The one-dimensional soft-Coulomb model of H₅⁺

Four electrons on a continuous line repel by w(r) = 1/√(r² + 1), in atomic units. Fixed nuclei of charges 1, 1, 1, 1 and 1 at x = −6.5, −3.5, 0.5, 4.5 and 6.5 attract each with v(x) = −1/√((x + 6.5)² + 1) − 1/√((x + 3.5)² + 1) − 1/√((x − 0.5)² + 1) − 1/√((x − 4.5)² + 1) − 1/√((x − 6.5)² + 1). E is the lowest singlet, and E′ the lowest triplet. Nuclear repulsion is not included.

Bounds, including those on v, orbital energies and Onsager's cost, are rounded outwards (lower ones down, upper ones up). Gaps and the percentage recovered come from the printed numbers.

Cutting the line at ±15 with Neumann conditions can only lower E, and v ≥ −0.381 outside. With one, two, three or four electrons out there, their repulsion dropped and the rest bounded as below, the energy is at least −4.164 − 0.381 = −4.545, −3.095 − 2 × 0.381 = −3.857, −1.677 − 3 × 0.381 = −2.820 or −4 × 0.381 = −1.524. So a lower bound for |x| < 15 holds on the whole line, up to −4.545.

At the nuclei, v(−6.5) = −1 − 1/√10 − 1/√50 − 1/√122 − 1/√170 = −1.625, v(−3.5) = −1/√10 − 1 − 1/√17 − 1/√65 − 1/√101 = −1.782, v(0.5) = −1/√50 − 1/√17 − 1 − 1/√17 − 1/√37 = −1.791, v(4.5) = −1/√122 − 1/√65 − 1/√17 − 1 − 1/√5 = −1.904 and v(6.5) = −1/√170 − 1/√101 − 1/√37 − 1/√5 − 1 = −1.788. Inside the cuts, orbitals 1 to 6 have energies of at least −1.677, −1.549, −1.472, −1.285, −1.216, −0.987. Dropping w gives E ≥ −2 × 1.677 − 2 × 1.549 = −6.452.

Onsager: w is positive definite, so the four electrons with countercharges 0.6, 0.8, 0.7, 0.8 and 0.7 at −6.5, −3.5, 0.5, 4.5 and 6.5 have energy ≥ 0, self-terms included. In place of their repulsion, v becomes −0.4/√((x + 6.5)² + 1) − 0.2/√((x + 3.5)² + 1) − 0.3/√((x − 0.5)² + 1) − 0.2/√((x − 4.5)² + 1) − 0.3/√((x − 6.5)² + 1), at a cost of ½(4 + 0.6² + 0.8² + 0.7² + 0.8² + 0.7²)w(0) + 0.56w(2) + 0.48w(3) + 1.12w(4) + 0.49w(6) + 0.42w(7) + 0.64w(8) + 0.56w(10) + 0.48w(11) + 0.42w(13) ≤ 4.335. The new levels inside the cuts give E ≥ −2 × 0.423 − 2 × 0.397 − 4.335 = −5.975, recovering 31% of w's effect (about 1.53).

A preliminary trial state gives E ≤ −4.9. Bazley's inequality w ≥ P[P(w + c)⁻¹P]⁻¹P − c holds for any projection P and shift c > 0. If P keeps the orbital products with energy under the cutoff −4.9 + 6c, all others stay at or above −4.9, and a finite matrix gives the bound. Projected singly, the pairs in the orbitals (1,1,2,2), even or odd under exchange, would trade means for harmonic means:
pair | number | ⟨w⟩ | 1/⟨1/(w + 0.05)⟩ − 0.05
(1,1) even | 1 | 0.645 | 0.539
(1,2) odd | 3 | 0.174 − 0.016 ≈ 0.158 | 0.138
(1,2) even | 1 | 0.174 + 0.016 ≈ 0.190 | 0.145
(2,2) even | 1 | 0.470 | 0.336
First order is about −6.452 + 0.645 + 3 × 0.158 + 0.190 + 0.470 ≈ −4.673. The cutoff −4.6 keeps 372 singlets and gives −4.924. The best trial state's main configurations in the first eight orbitals have these uncertified weights.
orbitals | energy | in that matrix's lowest state | in the best trial state
(1,1,2,2) | −2 × 1.677 − 2 × 1.549 = −6.452 | 0.5447 | 0.5321
(1,1,2,3) | −2 × 1.677 − 1.549 − 1.472 = −6.375 | 0.0796 | 0.0800
(1,1,2,5) | −2 × 1.677 − 1.549 − 1.216 = −6.119 | 0.0722 | 0.0714
(1,1,2,4) | −2 × 1.677 − 1.549 − 1.285 = −6.188 | 0.0596 | 0.0589
(1,1,3,3) | −2 × 1.677 − 2 × 1.472 = −6.298 | 0.0313 | 0.0292
(1,1,2,6) | −2 × 1.677 − 1.549 − 0.987 = −5.890 | 0.0187 | 0.0191
(1,2,2,6) | −1.677 − 2 × 1.549 − 0.987 = −5.762 | 0.0139 | 0.0152
all others | – | 0.1800 | 0.1941

Rayleigh–Ritz with walls at ±15 gives upper bounds, and gaps are relative to w's effect, 1.53.
c | cutoff | Neumann states | lower | upper | gap | time
0.05 | −4.6 | 372 | −4.9237 | −4.9177 | 0.39% | 0.42 s
0.2 | −3.7 | 1388 | −4.9207 | −4.9187 | 0.13% | 2.4 s
At the fixed cutoff −4.6, c = 0.0025 gives −4.9245, c = 0.025 gives −4.9241, c = 0.05 gives −4.9237 and c = 0.055 gives only the omitted states' −4.6 − 6 × 0.055 = −4.93. Altogether −4.9207 ≤ E ≤ −4.9187.

The same method encloses the other state.
state | bound without w (inside the cuts) | main orbitals and weight | lower | upper | minus E
lowest triplet | −6.375 | (1,1,2,3), 60% | −4.8939 | −4.8907 | [0.0248, 0.0300]

Moving the five nuclei gives:
spacings | nuclear repulsion | that plus E | E′ − E
2, 3, 3, 1 | 2.7657 | [−3.0533, −3.0482] | [0.0909, 0.1043]
2.5, 3.5, 3.5, 1.5 | 2.2895 | [−3.0380, −3.0323] | [0.0456, 0.0578]
3, 4, 4, 2 | 1.945104 | [−2.9756, −2.9735] | [0.0248, 0.0300]
3.5, 4.5, 4.5, 2.5 | 1.6888 | [−2.9066, −2.9028] | [0.0116, 0.0201]
4.5, 5.5, 5.5, 3.5 | 1.3356 | [−2.80020, −2.79950] | [0.00273, 0.00494]
The total rises at each step outwards.